Torsional levels of 1,1-difluoroacetone

Let φ be the H–C–C–O dihedral angle of 1,1-difluoroacetone (SMILES CC(=O)C(F)F). In cm⁻¹, on 2π-periodic functions,

H = −F d²/dφ² + V, F = 0.656, V = 674 − 564 cos φ + 25 cos 2φ − 160 cos 3φ + 19 cos 4φ + 6 cos 5φ.

V was fitted to MP2/def2-TZVP energies along a relaxed scan (rms error 10 cm⁻¹), and F to the inverse reduced moment of inertia; the rounded numbers define H. Let E₀ < E₁ < … be the levels whose states are even in φ. Bound the ground level E₀ and the spacings above it, and find what they prove about the shape of 1,1-difluoroacetone. All claims are about this model, not about experiment.

Bounds, including derived ones, the tabulated min U and any figure marked "at least", are rounded outwards (lower ones down, upper ones up). Percentages come from the printed numbers.

Between 0° and 180°, V peaks at 180° (1436.0). The well at 0° has V = 0.000 and V″ = 1450.00, so its harmonic quantum is √(2·0.656·1450.00) = 43.617 and its harmonic ground level 21.809.

For any S(φ), Barta's inequality with exp S gives E₀ ≥ min U, where U = V − 0.656(S″ + S′²). A cosine series S makes U a polynomial in cos φ, whose minimum is checked by Sturm's theorem.

S = 31.4 cos φ gives U ≈ 350.61 − 543.40 cos φ + 348.39 cos 2φ − 160.00 cos 3φ + 19.00 cos 4φ + 6.00 cos 5φ, with the minima 20.60 at 0° and 20.67 at 88°.

S = 31.2 cos φ + 0.453 cos 2φ gives a U with the minima 21.6382 at 7° and 21.8439 at 82°.

S = 25.28837 cos φ + 3.4073842 cos 2φ − 0.65295502 cos 3φ gives a U with the minima 21.675091 at 5° and 21.675091 at 17°.

cosines in S | best min U found | distance to the upper bound 21.675116, relative to the zero-point energy 21.7 | time
1 | 20.5 | 5.4% | 90 ms
2 | 21.638 | 0.17% | 100 ms
3 | 21.675090 | 0.00012% | 200 ms

Excited levels need another argument. Keep cos mφ for m ≤ M. Within the omitted waves H ≥ 0.656m², and only the first 5 of them couple back, so a finite matrix bounds every level from below. That floor passes E₁ only from m ≈ √(107.2/0.656) = 12.8. The upper ends are Ritz values, and the results after this table use M = 40. Rows that would repeat the one above are left out.

M | E₀ | E₁ | time
8 | [−93, 28] | [34, 190] | 8 ms
16 | [21.33, 21.70] | [39, 109] | 10 ms
24 | [21.675112, 21.675117] | [107.2318, 107.2344] | 20 ms
32 | [21.675115, 21.675116] | [107.233626, 107.233627] | 40 ms

In this table Barta's bound with 3 cosines is passed at M = 24. The lowest harmonic level, 21.809, is too high by at least 0.13.

With E₁ in [107.233626, 107.233627], the spacing E₁ − E₀ is 85.558 to 85.559. The same truncation works in the other sector, where the bounds are subtracted before rounding. Among sin mφ, the lowest level is 43.070 to 43.071 above E₀. E₀ is about 1414.3 below the lowest peak, at 180°.

Gaps and ratios use the printed bounds unless stated. Intermediate decimals and uncertified values are each rounded from full precision, but the harmonic levels use the printed ones.